⁹Be in Elliott's model with Majorana exchange and pairing: Casimir bounds

⁹Be is modelled as two protons and three neutrons in the p shell, a finite basis of three oscillator orbitals, outside ⁴He. In MeV,
H = −0.1 Q·Q − 0.5 M − 0.4 P,
where Q = Σ √(16π/5) r²Y₂ is Elliott's quadrupole operator within the shell (oscillator length 1), M sums the exchange of positions over all pairs, and P is isovector pairing, which has the eigenvalue 3 on one fully coherent L = S = 0 pair. Bound the ground-state energy E.

After allowing for any numerical error, bounds are rounded outwards (lower ones down, upper ones up). Gaps come from the printed numbers.

E is at least the sum of the terms' separate minima, which group theory bounds. Q·Q = 4C − 3L(L + 1) ≤ 4C, with the SU(3) Casimir C = λ² + μ² + λμ + 3λ + 3μ. The orbital symmetry is a Young diagram of 5 boxes, with at most four columns (for the four spin–isospin states). Its greatest C comes from giving its rows to orbitals (n_z, n_x, n_y) in an extreme order, with λ = Σ(n_z − n_x) and μ = Σ(n_x − n_y). For [4 1],
4·(1,0,0) + (0,1,0) = (4, 1, 0), so (λ, μ) = (3, 1) and C = 25.
M is fixed by the diagram, as pairs in a row minus pairs in a column: 6 − 1 = 5.
The four diagrams are:
diagram | quanta | (λ, μ) | C | M | −0.4 C − 0.5 M
[4 1] | (4, 1, 0) | (3, 1) | 25 | 5 | −12.5
[3 2] | 3·(1,0,0) + 2·(0,1,0) = (3, 2, 0) | (1, 2) | 16 | 2 | −7.4
[3 1 1] | 3·(1,0,0) + (0,1,0) + (0,0,1) = (3, 1, 1) | (2, 0) | 10 | 0 | −4
[2 2 1] | 2·(1,0,0) + 2·(0,1,0) + (0,0,1) = (2, 2, 1) | (0, 1) | 4 | −2 | −0.6

The SO(5) quasi-spin Casimir gives P = (5 − v)(13 − v)/8 + [t(t + 1) − T(T + 1)]/2, when v nucleons of isospin t are unpaired. For T ≥ 1/2, its greatest values are 6 at (v, t, T) = (1, 1/2, 1/2), 9/2 at (1, 1/2, 3/2), 4 at (3, 3/2, 1/2), 5/2 at (3, 1/2, 1/2) and 5/2 at (3, 3/2, 3/2). Together, E ≥ −12.5 − 0.4·6 = −14.9 MeV.

The density-matrix conditions DQG (⟨O†O⟩ ≥ 0 for O quadratic in the nucleon operators) and T1, T2 (⟨O†O + OO†⟩ ≥ 0 for cubic O), averaged over isospin with ⟨T²⟩ ≥ 3/4, treat the terms together. The caps Q·Q ≤ 100, M ≤ 5 and P ≤ 6 can be added to them. Gaps to the best upper bound are shares of the quadrupole energy's cap, 10 MeV, and the relaxations' means are uncertified.
method | bound | gap | ⟨Q·Q⟩ | ⟨M⟩ | ⟨P⟩ | time
separate minima | ≥ −14.90 | 11% | – | – | – | –
DQG | ≥ −18.16 | 44% | 118.00 | 6.50 | 7.75 | 30 ms
DQG, caps | ≥ −14.90 | 11% | 100.00 | 5.00 | 6.00 | 30 ms
DQG, T1, T2 | ≥ −15.31 | 15% | 100.00 | 5.00 | 7.00 | 70 ms
DQG, T1, T2, caps | ≥ −14.90 | 11% | 100.00 | 5.00 | 6.00 | 70 ms
Hartree–Fock | ≤ −11.29 | – | 76.00 | 5.00 | 3.00 | 50 ms
diagonalization | ≤ −13.80 | – | 93.34 | 4.95 | 5.00 | 10 ms

The DQG optimum exceeds Q·Q's cap by 18, M's cap by 1.5 and P's cap by 1.75. Adding one cap alone raises its bound to −16.06 for Q·Q, −15.61 for M and −17.46 for P. With T1 and T2, the optimum exceeds P's cap by 1. In the best trial state, the terms fall short of their caps by 0.1·(100 − 93.34) ≈ 0.67 MeV (Q·Q), 0.5·(5 − 4.95) ≈ 0.03 MeV (M) and 0.4·(6 − 5.00) ≈ 0.40 MeV (P). In all, −14.90 ≤ E ≤ −13.80 MeV. Any other diagram raises the separate minima by at least 5.1, and E is at most 1.1 above them, so the ground state has weight at least 1 − 1.1/5.1 ≥ 0.78 in [4 1].